A particle in a wavy disc with the harmonics 2, 4 and 6

A hard wall follows (0.8ρ cos t, ρ sin t), with ρ = 1 + 0.15 cos 2t − 0.05 cos 4t + 0.05 cos 6t. Bound the lowest eigenvalue λ of the continuum −∇² inside.

Bounds, including those on the sums u and v, are rounded outwards (lower ones down, upper ones up). Percentages come from the printed bounds.

The area is 0.811π, so Faber–Krahn gives λ ≥ 7.130. In polar coordinates, these two sums solve −∇²ψ = k²ψ exactly, for k = 2.67 and 2.78:

u = J₀(2.67r) + 0.11 J₂(2.67r) cos 2θ − 1.1 J₄(2.67r) cos 4θ + 24 J₆(2.67r) cos 6θ − 400 J₈(2.67r) cos 8θ + 12000 J₁₀(2.67r) cos 10θ − 600000 J₁₂(2.67r) cos 12θ
v = J₀(2.78r) + 0.23 J₂(2.78r) cos 2θ − 1.3 J₄(2.78r) cos 4θ + 21 J₆(2.78r) cos 6θ − 280 J₈(2.78r) cos 8θ + 7300 J₁₀(2.78r) cos 10θ − 340000 J₁₂(2.78r) cos 12θ

Along the part of the wall that symmetry doesn't repeat, with each term rounded to three decimals and left out if that gives zero:

t | r, θ | u on the wall | v on the wall
0° | 0.920, 0.0° | −0.026 + 0.048 − 0.077 + 0.092 − 0.043 + 0.023 − 0.013 = 0.004 | −0.077 + 0.104 − 0.103 + 0.101 − 0.041 + 0.020 − 0.012 = −0.008
7.5° | 0.914, 9.3° | −0.018 + 0.046 − 0.059 + 0.049 − 0.011 − 0.001 + 0.005 = 0.011 | −0.068 + 0.098 − 0.080 + 0.054 − 0.010 − 0.001 + 0.004 = −0.003
15° | 0.900, 18.5° | 0.038 − 0.020 − 0.029 + 0.031 − 0.018 + 0.008 = 0.010 | −0.050 + 0.082 − 0.026 − 0.032 + 0.030 − 0.016 + 0.007 = −0.005
22.5° | 0.891, 27.4° | 0.013 + 0.027 + 0.023 − 0.074 + 0.026 + 0.001 − 0.008 = 0.008 | −0.037 + 0.059 + 0.031 − 0.081 + 0.025 + 0.001 − 0.007 = −0.009
30° | 0.897, 35.8° | 0.005 + 0.015 + 0.056 − 0.066 − 0.010 + 0.018 − 0.003 = 0.015 | −0.045 + 0.032 + 0.076 − 0.072 − 0.010 + 0.016 − 0.003 = −0.006
37.5° | 0.921, 43.8° | −0.027 + 0.002 + 0.076 − 0.012 − 0.043 + 0.005 + 0.013 = 0.014 | −0.077 + 0.004 + 0.103 − 0.013 − 0.041 + 0.004 + 0.012 = −0.008
45° | 0.951, 51.3° | −0.067 − 0.011 + 0.077 + 0.068 − 0.035 − 0.028 + 0.005 = 0.009 | −0.117 − 0.023 + 0.104 + 0.074 − 0.034 − 0.025 + 0.004 = −0.017
52.5° | 0.968, 58.5° | −0.089 − 0.023 + 0.053 + 0.120 + 0.019 − 0.026 − 0.023 = 0.031 | −0.138 − 0.049 + 0.072 + 0.131 + 0.018 − 0.024 − 0.021 = −0.011
60° | 0.954, 65.2° | −0.071 − 0.032 + 0.014 + 0.096 + 0.054 + 0.012 − 0.009 = 0.064 | −0.121 − 0.069 + 0.019 + 0.105 + 0.052 + 0.011 − 0.008 = −0.011
67.5° | 0.904, 71.7° | −0.005 − 0.038 − 0.021 + 0.029 + 0.032 + 0.019 + 0.008 = 0.024 | −0.056 − 0.083 − 0.028 + 0.031 + 0.030 + 0.017 + 0.008 = −0.081
75° | 0.835, 77.9° | 0.094 − 0.040 − 0.036 − 0.016 + 0.002 + 0.004 + 0.003 = 0.011 | 0.044 − 0.088 − 0.050 − 0.018 + 0.002 + 0.004 + 0.003 = −0.103
82.5° | 0.774, 84.0° | 0.186 − 0.040 − 0.038 − 0.028 − 0.008 − 0.002 − 0.001 = 0.069 | 0.137 − 0.087 − 0.052 − 0.031 − 0.007 − 0.002 = −0.042
90° | 0.750, 90.0° | 0.222 − 0.039 − 0.038 − 0.029 − 0.009 − 0.003 − 0.001 = 0.103 | 0.175 − 0.085 − 0.051 − 0.032 − 0.009 − 0.003 − 0.001 = −0.006

A fine grid with a bound on the second derivative proves u ≥ 0.0032 and v ≤ −0.0029 on the whole wall. As v(0) = 1, a nodal domain of v lies inside, so λ ≤ 2.78² = 7.7284. If u were negative somewhere inside, that nodal domain would have the level 2.67², and so by Faber–Krahn an area of at least 0.8112π. The area 0.811π is too small. So u is positive, and by Barta λ ≥ 2.67² = 7.1289, which falls short of the first bound. Linear programs for the coefficients, which must leave a margin for the gaps in the grid, give:

highest order | lower | upper | gap/upper | time
0 | 6.1 | 10.3 | 41% | 0.1 s
2 | 6.37 | 8.54 | 25% | 0.2 s
4 | 6.40 | 8.36 | 23% | 0.3 s
8 | 7.09 | 7.77 | 8.8% | 0.4 s
14 | 7.25 | 7.63 | 5.0% | 0.5 s
22 | 7.33 | 7.55 | 2.9% | 0.9 s
34 | 7.38 | 7.51 | 1.7% | 0.9 s

The best lower bound, 7.38, beats Faber–Krahn by 3.5%.